A lower bound from an effective Hamiltonian: 8 electrons in 6 orbitals of [O=CHO···H···SH]⁻ with H1 1.01 Å from O2 and 2.03 Å from S

The reacting complex [O=CHO···H···SH]⁻, with H1 1.01 Å from O2 and 2.03 Å from S, in a straight line. It lies in the xy plane. Bond lengths in Å: C–O4 1.19. We keep 8 electrons in 6 localized RHF/cc-pVDZ orbitals, and freeze the other 34. Filled in the mean field: 1 = σ(H1–O2), 2 = pz(O2), 3 = πz(C–O4), 4 = p(S). Empty: 5 = πz*(C–O4), 6 = σ*(H1–O2).
H = Σ h_pq E_pq + ½ Σ (pq|rs) (E_pq E_rs − δ_qr E_ps), where E_pq = a†_p↑ a_q↑ + a†_p↓ a_q↓. It is defined by these rounded integrals, in millihartree, with h_pq = h_qp and (pq|rs) = (qp|rs) = (rs|pq). Any others are small, and are set to zero.
h11 = −3841, h22 = −3206, h33 = −2329, h44 = −1706, h55 = −2130, h66 = −2383, h14 = 38, h16 = 324, h23 = −45, h25 = 260, h35 = −76, h46 = 291
(11|11) = 873, (11|22) = 635, (11|33) = 251, (11|44) = 239, (11|55) = 335, (11|66) = 675, (22|22) = 698, (22|33) = 273, (22|44) = 188, (22|55) = 383, (22|66) = 487, (33|33) = 615, (33|44) = 149, (33|55) = 503, (33|66) = 225, (44|44) = 439, (44|55) = 152, (44|66) = 299, (55|55) = 544, (55|66) = 280, (66|66) = 645
(12|12) = 57, (14|14) = 6, (15|15) = 8, (16|16) = 158, (23|23) = 8, (25|25) = 62, (26|26) = 18, (35|35) = 134, (46|46) = 39, (56|56) = 3
(11|14) = 8, (11|16) = −108, (11|23) = −6, (11|25) = −116, (11|35) = 39, (11|46) = −96, (22|14) = 17, (22|16) = −144, (22|25) = −116, (22|35) = 56, (22|46) = −64, (33|16) = −12, (33|23) = −16, (33|25) = 61, (33|35) = −104, (33|46) = −21, (44|14) = −4, (44|16) = 39, (44|25) = −12, (44|46) = 40, (55|14) = 5, (55|16) = −45, (55|23) = 11, (55|25) = 45, (55|35) = 21, (55|46) = −31, (66|14) = −13, (66|16) = 8, (66|23) = −4, (66|25) = −80, (66|35) = 25, (66|46) = −84
(12|13) = −3, (12|15) = −21, (12|24) = 3, (12|26) = −25, (12|56) = 11, (14|16) = −28, (14|25) = −5, (14|46) = 6, (15|26) = 10, (15|56) = −4, (16|23) = 3, (16|25) = 43, (16|35) = −14, (16|46) = −4, (23|25) = 9, (23|35) = 30, (24|26) = −3, (25|46) = 13, (26|56) = −7, (35|46) = −5

The aim is a lower bound on the lowest singlet level of one symmetry from a small matrix. The search is for the few configurations that have to be treated exactly. The exact low levels and their states were computed first, by diagonalization. No proof relies on them, but they were used to pose the problem, and help to choose the symmetry, where to start, which bounds to try or keep and when to stop. A ket such as |2u22d0⟩ is the normalized, spin-adapted configuration with those occupations n1, n2, …, where u and d are single electrons that raise and lower the running spin by ½ (Condon–Shortley phases, creators in orbital order). Numbers are shown rounded, so 0.00 need not be exactly zero, and bounds are rounded outwards. Any number whose inputs aren't all shown comes from unrounded values, and a list of the lowest or largest may stop within a tie.

Setting up
Every term of H conserves the parity of n2 + n3 + n5. E₁ ≤ E₂ ≤ … are the levels of H on the 57 singlet configurations of 8 electrons with n2 + n3 + n5 even.
Measure energies from ⟨222200|H|222200⟩ = −12741. The mean field of |222200⟩, F_pq = h_pq + Σ_r n_r [(pq|rr) − ½(pr|rq)], has F11 = −781, F22 = −381, F33 = −376, F44 = −121, F55 = 412, F66 = 774, F14 = 73 and F23 = −70, with the rest at most 1 in size.
The lowest diagonal energies:
  |222200⟩ at 0
  ⟨2u22d0|H|2u22d0⟩ = F55 − F22 − (22|55) + 2(25|25) = 412 + 381 − 383 + 2·62 = 534 (pz(O2) → πz*)
  ⟨22u2d0|H|22u2d0⟩ = F55 − F33 − (33|55) + 2(35|35) = 412 + 376 − 503 + 2·134 = 553 (πz → πz*)
  ⟨222u0d|H|222u0d⟩ = F66 − F44 − (44|66) + 2(46|46) = 774 + 121 − 299 + 2·39 = 674 (p(S) → σ*)
  |2ud220⟩ at 830, |2u2dud⟩ at 897.5

Round 1
Gershgorin's theorem, with positive weights w, comes from a square (w_g c_f ± w_f c_g)² in the amplitudes of each two coupled configurations. Outside a chosen model space, it puts H above the diagonal matrix G_f = H_ff − R_f/w_f, with R_f = Σ |H_fg| w_g over the others outside. If the model space has m configurations, then by min-max level m + 1 is at least the lowest row G_f.
Take |222200⟩ as the model space. To reach a target t, start at w = 1 and keep raising each weight to the first whole number above R_f/(H_ff − t).
Take the target t = 0.5 H_ff − 190, the best for the fold below of ten that were tried, each raised by bisection as far as limited weights allow. 13 rows fall short, the worst needing 1105/457 = 2.4 for |2u22d0⟩, 782/466.5 = 1.7 for |22u2d0⟩ and 894/527 = 1.7 for |222u0d⟩. The weights settle at 29 for |2u22d0⟩; 16 for |22u2d0⟩ and |202220⟩; 15 for |222u0d⟩ and |uu22dd⟩; 13 for |2u2udd⟩; 12 for |ud22ud⟩; 2 to 11 for 43 more; 1 elsewhere. For example:
  |2u22d0⟩: 534 − (229·16 to |202220⟩ + 158·10 to |0u22d2⟩ + 7977 to 21 others)/29 = 78
Solving numerically puts the best energy e for the fold below near −90. For comparison, first take e = 0.
Let i and j run over a model space, and on the span of the other configurations let H be at least a diagonal matrix with entries b_f > e. Completing the square in their amplitudes folds them into the effective Hamiltonian M_ij = H_ij − Σ_f H_if H_fj/(b_f − e) (Löwdin's partitioning). As H − e has no more negative eigenvalues than M − e, and M falls as e rises, level k is at least the lesser of e and M's k-th eigenvalue.
Fold into |222200⟩, with b_f = 0.5 H_ff − 190 and e = 0. The largest terms:
  |220220⟩: coupling 134; H_ff = 991, b_f − e = 305.5
  |202220⟩: coupling 62; H_ff = 1420, b_f − e = 520
  |uu22dd⟩: coupling 57; H_ff = 1692, b_f − e = 656
  |022202⟩: coupling 158; H_ff = 2244, b_f − e = 932
Then:
  M11 = 0 − 134²/305.5 − 158²/932 − 62²/520 − … = −109.5
So E₁ ≥ −109.5. As e falls from 0, M rises at the rate Σ H_1f²/(b_f − e)² = 0.27 at first, so the two meet below −109.5/1.27 = −86, rounded up.
Fold into |222200⟩, with b_f = 0.5 H_ff − 190 and e = −90. The largest terms:
  |220220⟩: coupling 134; H_ff = 991, b_f − e = 395.5
  |202220⟩: coupling 62; H_ff = 1420, b_f − e = 610
  |uu22dd⟩: coupling 57; H_ff = 1692, b_f − e = 746
  |022202⟩: coupling 158; H_ff = 2244, b_f − e = 1022
Then:
  M11 = 0 − 134²/395.5 − 158²/1022 − 62²/610 − … = −90.3
So E₁ ≥ −90.3.
A configuration with the coupling v to M's eigenvector costs the bound v²/(b_f − e), against a second-order estimate of v²/(H_ff − e). Moving it into the model space should save about the difference, but moving in a low configuration may instead raise every b_f.
Candidates:
  |22u2d0⟩: H_ff = 553, v = 1.4, cost 0.011, estimate 0.003
  |220220⟩: H_ff = 991, v = 134, cost 45, estimate 17
  |2u22d0⟩: H_ff = 534, v = 1.4, cost 0.012, estimate 0.003
  |022202⟩: H_ff = 2244, v = 158, cost 24, estimate 11
Moving in each one, with a new scan of the targets for each:
  |22u2d0⟩, with t = 220: E₁ ≥ −87.2
  |220220⟩, with t = 0: E₁ ≥ −64.5
  |2u22d0⟩, with t = 0.5 H_ff − 70: E₁ ≥ −76.5
  |022202⟩, with t = 0.4 H_ff − 70: E₁ ≥ −76.2

Round 2
Take |222200⟩ and |220220⟩ as the model space.
Take the target t = 0. Three rows fall short, needing 1063/534 = 2.0 for |2u22d0⟩, 604/553 = 1.1 for |22u2d0⟩ and 894/674 = 1.3 for |222u0d⟩. The weights settle at 3 for |2u22d0⟩; 2 for |22u2d0⟩, |222u0d⟩, |2ud220⟩, |2u2dud⟩, |2u2udd⟩, |22udud⟩, |22uudd⟩, |202220⟩ and |uu22dd⟩; 1 elsewhere. For example:
  |2u22d0⟩: 534 − (229·2 to |202220⟩ + 97·2 to |uu22dd⟩ + 927 to 20 others)/3 = 8
Fold into |222200⟩ and |220220⟩, with b_f = G_f and e = −64.5. The largest terms:
  |22u2d0⟩: couplings 1.4, 178; H_ff = 553, b_f − e = 211
  |2u22d0⟩: couplings 1.4, −42; H_ff = 534, b_f − e = 72
  |ud22ud⟩: couplings −53, 0; H_ff = 1566, b_f − e = 266
  |022202⟩: couplings 158, 0; H_ff = 2244, b_f − e = 1393
  |020222⟩: couplings 0, 158; H_ff = 3129, b_f − e = 2487
Then:
  M11 = 0 − 158²/1393 − 53²/266 − 62²/632 − … = −44.4
  M22 = 991 − 178²/211 − 42²/72 − 158²/2487 − … = 789.7
  M12 = 134 − 24·24/394 − 1.4·178/211 + 1.4·42/72 + … = 130.7
M's lower triangle:
  |222200⟩: −44.4
  |220220⟩: 130.73, 789.75
Its eigenvalues are −64.4 and 809.8. So E₁ ≥ −64.5.
The eigenvector for E₁ is (0.99, −0.15). Candidates:
  |22u2d0⟩: H_ff = 553, v = −26, cost 3.1, estimate 1.1
  |2u22d0⟩: H_ff = 534, v = 7.8, cost 0.85, estimate 0.10
  |202220⟩: H_ff = 1420, v = 60, cost 5.7, estimate 2.4
  |ud22ud⟩: H_ff = 1566, v = −52, cost 10, estimate 1.7
  |022202⟩: H_ff = 2244, v = 156, cost 18, estimate 11
Moving in each pair, with a new scan of the targets for each:
  |22u2d0⟩ and |2u22d0⟩, with t = 0.7 H_ff − 350: E₁ ≥ −56.9
  |22u2d0⟩ and |202220⟩, with t = 0.7 H_ff − 370: E₁ ≥ −53.2
  |22u2d0⟩ and |ud22ud⟩, with t = 0.6 H_ff − 240: E₁ ≥ −56.0
  |22u2d0⟩ and |022202⟩, with t = 0.5 H_ff − 150: E₁ ≥ −49.6
  |2u22d0⟩ and |202220⟩, with t = 0.6 H_ff − 180: E₁ ≥ −54.6
  |2u22d0⟩ and |ud22ud⟩, with t = 0.6 H_ff − 180: E₁ ≥ −55.6
  |2u22d0⟩ and |022202⟩, with t = 410: E₁ ≥ −47.5
  |202220⟩ and |ud22ud⟩, with t = 0.6 H_ff − 200: E₁ ≥ −53.3
  |202220⟩ and |022202⟩, with t = 0.4 H_ff + 20: E₁ ≥ −45.6
  |ud22ud⟩ and |022202⟩, with t = 0.5 H_ff − 130: E₁ ≥ −47.9

Round 3
Take |222200⟩, |220220⟩, |202220⟩ and |022202⟩ as the model space.
Take the target t = 0.4 H_ff + 20. 11 rows fall short, the worst needing 834/300 = 2.8 for |2u22d0⟩, 591/312 = 1.9 for |22u2d0⟩ and 854/384 = 2.2 for |222u0d⟩. The weights settle at 40 for |2u22d0⟩; 32 for |222u0d⟩; 24 for |22u2d0⟩; 23 for |2u2udd⟩; 19 for |2u2dud⟩ and |22uudd⟩; 2 to 17 for 42 more; 1 elsewhere. For example:
  |2u22d0⟩: 534 − (158·11 to |0u22d2⟩ + 97·17 to |uu22dd⟩ + 8552 to 19 others)/40 = 236
Fold into |222200⟩, |220220⟩, |202220⟩ and |022202⟩, with b_f = 0.4 H_ff + 20 and e = −45.6. The largest terms:
  |22u2d0⟩: couplings 1.4, 178, −13, 0; H_ff = 553, b_f − e = 287
  |2u22d0⟩: couplings 1.4, −42, 229, 0; H_ff = 534, b_f − e = 279
  |u2220d⟩: couplings 1.4, 0, 0, 165; H_ff = 1196, b_f − e = 544
  |uu22dd⟩: couplings 57, 0, 74, 74; H_ff = 1692, b_f − e = 742
  |u0222d⟩: couplings 0, 0, 252, 0; H_ff = 2768, b_f − e = 1173
  |020222⟩: couplings 0, 158, 0, 134; H_ff = 3129, b_f − e = 1317
Then:
  M11 = 0 − 57²/742 − 53²/692 − 39²/768 − … = −13.8
  M22 = 991 − 178²/287 − 158²/1317 − 86²/919 − … = 837.6
  M33 = 1420 − 229²/279 − 252²/1173 − 158²/1653 − … = 1126.3
  M44 = 2244 − 165²/544 − 134²/1317 − 74²/742 − … = 2147.1
  M23 = 8 + 42·229/279 + 178·13/287 − 45·68/398 + … = 43.0
M's lower triangle:
  |222200⟩: −13.84
  |220220⟩: 132.0, 837.55
  |202220⟩: 51.6, 43.0, 1126.26
  |022202⟩: 146.9, −17.3, −14.4, 2147.14
Its eigenvalues are −45.6, 848.5, 1136.9 and 2157.25. So E₁ ≥ −45.6.

A trial state for E₁
Let ψ be the normalized lowest state in a trial space of selected configurations, with the mean μ (an upper bound), the residual r = (H − μ)ψ and the variance σ² = |r|². Select |222200⟩, |220220⟩, |202220⟩ and |022202⟩. Then μ = −31.1 and σ² = 9650. Here ψ = 0.99|222200⟩ − 0.13|220220⟩ − 0.07|022202⟩ − 0.04|202220⟩.
The largest |r| are 50 on |ud22ud⟩, 48 on |uu22dd⟩ and 38 on |222002⟩. Totals above each cut:
  above 30: three configurations, gain 3.7, share 65%
  above 20: six configurations, gain 5.2, share 84%
  above 10: 13 configurations, gain 5.9, share 96%
  above 5: 19 configurations, gain 6.2, share 99.2%
Here the gains are second-order estimates, and the shares are parts of |r|². Add all above 10, and then any whose new residuals are above it, which takes the trial space from four to 21 configurations. Then μ = −37.4 and σ² = 474.

Result
So E₁ lies in [−45.6, −37.4], a window of 8.2. Diagonalization gives E₁ = −37.78 and E₂ = 382 (computed).